25 particles with the Gaussian core exp(−2r²) in a periodic 2D cell

25 identical classical particles lie in a periodic cell of area 25, which is a √3 : 2 rectangle. They and their images interact by v(r) = exp(−2r²). Enclose e₀, the least value of the energy per particle e.

Bounds, including those on the frustration, are rounded outwards (lower ones down, upper ones up). Gaps come from the printed bounds.

The edges are 4.653, 5.373, and the wave exp(2πik·x) with indices (n₁ n₂) has k² = q/86.603, where q = 4n₁² + 3n₂². Take Ewald's split v = s + w with w = v and s = 0, as this Gaussian is wide, and let a hat denote the Fourier transform. Then e = b + ½ Σ s(r) + ½ Σ m ŵ(k). The first sum is over a particle's partners and images, averaged over particles, and the second over k ≠ 0, with m = |Σ exp(2πik·x)|²/625. The constant is b = [ŵ(0) − w(0)]/2 = 0.285398. Both sums are nonnegative, so e₀ ≥ 0.2853.

A Bravais lattice fits if its reciprocal basis has integer indices with determinant ±25. The best found are:
basis | q | first three r (partners) | ½ Σ m ŵ | e, at most
(2 −5) (5 0) | 91, 100 | 1.025 (2), 1.075 (2), 1.132 (2) | 0.01687 | 0.30227
(3 −4) (4 3) | 84, 91 | 0.985 (2), 1.025 (2), 1.32 (2) | 0.022203 | 0.30761
(1 5) (5 0) | 79, 100 | 0.955 (2), 1.075 (2), 1.267 (2) | 0.023264 | 0.30867
(0 5) (5 2) | 75, 112 | 0.931 (2), 1.137 (2), 1.211 (2) | 0.02567 | 0.31107
None of 304 numerical descents beats the first.

Following Delsarte and Yudin, move a function g(x) = Σ g_k cos(2πk·x)/25 from the first sum to the second. Both stay nonnegative if g lies below s summed over images and g_k ≥ −ŵ(k), and the bound rises by [g₀ − g(0)]/2. Linear programs find g, and Taylor bounds on boxes prove the inequality. Gaps are relative to the 0.0169 between b and the upper bound. Unused waves have g_k = 0, so their ½ Σ m ŵ is dropped, which is listed for the best trial on the same scale. The relaxed (dual) optimum can give an unused wave an impossible m ≤ −0.002, and the first with k² < 5.5 is named.
q up to | waves | lower bound | gap | dropped | violated | seconds
28 | 26 | no gain | – | 100% | m(3 2) = −0.011 | 0.03
52 | 50 | no gain | – | 100% | m(5 3) = −0.0087 | 0.03
91 | 86 | 0.2899 | 73% | 48% | m(5 3) = −0.36 | 0.3
192 | 172 | 0.30164 | 3.7% | under 0.1% | m(1 8) = −0.11 | 0.7
291 | 262 | 0.30199 | 1.7% | under 0.1% | m(5 8) = −0.078 | 2.4
436 | 396 | 0.30201 | 1.5% | under 0.1% | m(7 9) = −0.077 | 2.0
So 0.30201 ≤ e₀ ≤ 0.30227.

Some waves of the best certificate, with m averaged over those related by symmetry (uncertified; 0 means zero within the solvers' tolerance):
indices | number | q | k | ŵ | ŵ + g_k | m, relaxed | m, trial
(0 1) | 2 | 3 | 0.186 | 1.32 | 1.19 | 0 | 0
(1 0) | 2 | 4 | 0.215 | 1.25 | 1.12 | 0 | 0
(1 1) | 4 | 7 | 0.284 | 1.05 | 0.933 | 0 | 0
(2 4) | 4 | 64 | 0.860 | 0.0410 | 0.0162 | 0 | 0
(4 0) | 2 | 64 | 0.860 | 0.0410 | 0.0160 | 0 | 0
(4 1) | 4 | 67 | 0.880 | 0.0345 | 0.0119 | 0 | 0
(0 5) | 2 | 75 | 0.931 | 0.0219 | 0.00500 | 0 | 0
(4 2) | 4 | 76 | 0.937 | 0.0207 | 0.00419 | 0 | 0
(1 5) | 4 | 79 | 0.955 | 0.0174 | 0.00276 | 0 | 0
(3 4) | 4 | 84 | 0.985 | 0.0131 | 0.00086 | 0 | 0
(2 5) | 4 | 91 | 1.025 | 0.00879 | 0 | 0.39 | 0.50
(4 3) | 4 | 91 | 1.025 | 0.00879 | 0 | 0.13 | 0
(5 0) | 2 | 100 | 1.075 | 0.00527 | 0 | 0.56 | 1
(5 1) | 4 | 103 | 1.091 | 0.00444 | 0 | 0.14 | 0
(0 6) | 2 | 108 | 1.117 | 0.00334 | 0 | 0.14 | 0
(3 5) | 4 | 111 | 1.132 | 0.00281 | 0 | 0.40 | 0.50
(1 6) | 4 | 112 | 1.137 | 0.00266 | 0 | 0.036 | 0
(4 4) | 4 | 112 | 1.137 | 0.00266 | 0 | 0.040 | 0
(5 2) | 4 | 112 | 1.137 | 0.00266 | 0 | 0.032 | 0
(2 6) | 4 | 124 | 1.197 | 0.00134 | 0.00052 | 0 | 0
Over all waves, and from unrounded values, the trial's ½ Σ (ŵ + g_k) m is under 1% of the gap, and its pairs' s − g is the rest.

The infinite triangular crystal has e = 0.301194. This cell provably frustrates it, by between 0.00081 and 0.0011 per particle.